Which solvable potential comes closest to a wine-bottle well?

In the continuum in three dimensions, H = −∇² + V(r) (ħ = 1, mass ½), with V(r) = −12(1 + 2r²)e^(−r²). With n radial nodes, bound the levels (n = 0, ℓ = 0), (n = 0, ℓ = 1), (n = 1, ℓ = 0) and (n = 0, ℓ = 2) by pointwise comparison with solvable potentials. Errors, in brackets, are relative to the binding energy.

Bounds are rounded outwards (lower ones down, upper ones up). Errors and the gap come from the printed numbers.

Let U be V plus the centrifugal term. If U − W ≥ c everywhere, min–max puts each level above c plus W's level, and U − W ≤ c puts it below. Each c is proved in interval arithmetic, for rounded parameters. Only some of the forms tried are listed. On each side the last is the best, leaving aside any that barely improves on a simpler one. Errors are measured from the middle of the node count's interval.

For n = 0, ℓ = 0, U = −12(1 + 2r²)e^(−r²), and a validated node count gives −10.167 < E < −10.166.
- The Coulomb form, W = s(s − 1)/r² − b/r, has the level −b²/(2n + 2s)². With s = 1 and b = 2.44: W = −2.44/r and U − W ≥ −11.39, tightest at r ≈ 0.83. Adding −(2.44/2)² ≈ −1.49 gives E ≥ −12.9 (27%).
- The Pöschl–Teller form, W = α²s(s − 1)/sinh²(αr) − α²b(b + 1) sech²(αr), has the level −α²(b − s − 2n)² if b > s + 2n. With α = 0.48, s = 1 and b = 8.04: W = −16.74584064 sech²(0.48r) and U − W ≥ −0.02, tightest at r ≈ 0.88 and ∞. Adding −(0.48·7.04)² ≈ −11.42 gives E ≥ −11.5 (13%).
- From below, the search found no gain from moving s away from 1 in the Coulomb form.
- Kratzer, with s = 4.78 and b = 48.3: W = 18.0684/r² − 48.3/r and U − W ≤ 17.76, tightest at r ≈ 0.77 and 1.9. Adding −(48.3/9.56)² ≈ −25.53 gives E ≤ −7.7 (24%).
- The pseudoharmonic form, W = s(s − 1)/r² + b²r², has the level b(4n + 2s + 1). With s = 1.57 and b = 2.25: W = 0.8949/r² + 5.0625r² and U − W ≤ −18.692, tightest at r ≈ 0.58 and 1.4. Adding 2.25·4.14 ≈ 9.315 gives E ≤ −9.37 (7.8%).
The gap is 21%. This is how far the two best curves lie from U:
r | 0.25 | 0.5 | 0.83 | 1.2 | 1.6
probability inside r | 2% | 15% | 50% | 85% | 98%
Pöschl–Teller, below | 3.84 | 1.82 | 0.04 | 1.21 | 4.11
pseudoharmonic, above | 8.62 | 0.17 | 0.42 | 0.25 | 0.29

For n = 0, ℓ = 1, U = −12(1 + 2r²)e^(−r²) + 2/r², and a validated node count gives −6.637 < E < −6.636.
- Coulomb, with s = 2 and b = 8.21: W = 2/r² − 8.21/r and U − W ≥ −5.039, tightest at r ≈ 0.99. Adding −(8.21/4)² ≈ −4.213 gives E ≥ −9.26 (40%).
- Pöschl–Teller, with α = 0.64, s = 2 and b = 6.34: W = 0.8192/sinh²(0.64r) − 19.06098176 sech²(0.64r) and U − W ≥ −0.021, tightest at r ≈ 1.0 and ∞. Adding −(0.64·4.34)² ≈ −7.715 gives E ≥ −7.74 (17%).
- The Morse form, W = α²b²(e^(−2α(r − s)) − 2e^(−α(r − s))), has the level −α²(b − n − ½)² if b > n + ½, on the whole line, which only lowers it. With α = 1.5, s = 0.848 and b = 2.28: W = 11.6964[e^(−3(r − 0.848)) − 2e^(−1.5(r − 0.848))] and U − W ≥ −0.06, tightest at r ≈ 0.41, 1.1 and ∞. Adding −(1.5·1.78)² ≈ −7.129 gives E ≥ −7.19 (8.3%).
- Kratzer, with s = 5.49 and b = 56.5: W = 24.6501/r² − 56.5/r and U − W ≤ 20.892, tightest at r ≈ 0.85 and 1.8. Adding −(56.5/10.98)² ≈ −26.478 gives E ≤ −5.58 (16%).
- Pseudoharmonic, with s = 2.37 and b = 2.35: W = 3.2469/r² + 5.5225r² and U − W ≤ −19.757, tightest at r ≈ 0.66 and 1.3. Adding 2.35·5.74 ≈ 13.489 gives E ≤ −6.26 (5.7%).

For n = 1, ℓ = 0, U = −12(1 + 2r²)e^(−r²), and a validated node count gives −2.194 < E < −2.193.
- Pöschl–Teller, with α = 0.72, s = 1 and b = 5.98: W = −21.63822336 sech²(0.72r) and U − W ≥ −0.017, tightest at r ≈ 1.1 and ∞. Adding −(0.72·2.98)² ≈ −4.604 gives E ≥ −4.63 (111%).
- Oscillator, with s = 1 and b = 1.62: W = 2.6244r² and U − W ≤ −12, tightest at r ≈ 0 and 1.8. Adding 1.62·7 ≈ 11.340 gives E ≤ −0.66 (70%).
- Pseudoharmonic, with s = 1.14 and b = 1.9: W = 0.1596/r² + 3.61r² and U − W ≤ −14.959, tightest at r ≈ 0.34 and 1.6. Adding 1.9·7.28 ≈ 13.832 gives E ≤ −1.12 (49%).

For n = 0, ℓ = 2, U = −12(1 + 2r²)e^(−r²) + 6/r², and a validated node count gives −2.739 < E < −2.738.
- Pöschl–Teller, with α = 0.79, s = 3 and b = 5.46: W = 3.7446/sinh²(0.79r) − 22.01300556 sech²(0.79r) and U − W ≥ −0.002, tightest at r ≈ 1.2 and ∞. Adding −(0.79·2.46)² ≈ −3.777 gives E ≥ −3.78 (38%).
- Morse, with α = 1.8, s = 1.01 and b = 1.52: W = 7.485696[e^(−3.6(r − 1.01)) − 2e^(−1.8(r − 1.01))] and U − W ≥ −0.011, tightest at r ≈ 1.2 and ∞. Adding −(1.8·1.02)² ≈ −3.371 gives E ≥ −3.39 (24%).
- Pseudoharmonic, with s = 3.23 and b = 2.34: W = 7.2029/r² + 5.4756r² and U − W ≤ −19.647, tightest at r ≈ 0.65 and 1.4. Adding 2.34·7.46 ≈ 17.456 gives E ≤ −2.19 (20%).
- Kratzer, with s = 6.23 and b = 63.3: W = 32.5829/r² − 63.3/r and U − W ≤ 23.537, tightest at r ≈ 0.92 and 1.7. Adding −(63.3/12.46)² ≈ −25.809 gives E ≤ −2.27 (17%).
- Pöschl–Teller, with α = 0.62, s = 3.66 and b = 9.13: W = 3.74236464/sinh²(0.62r) − 35.55196436 sech²(0.62r) and U − W ≤ 9.023, tightest at r ≈ 0.86 and 1.5. Adding −(0.62·5.47)² ≈ −11.502 gives E ≤ −2.47 (9.8%).

By these comparisons, the step from (n = 0, ℓ = 2) up to (n = 1, ℓ = 0) is between −2.2 and 2.3, which leaves their order open.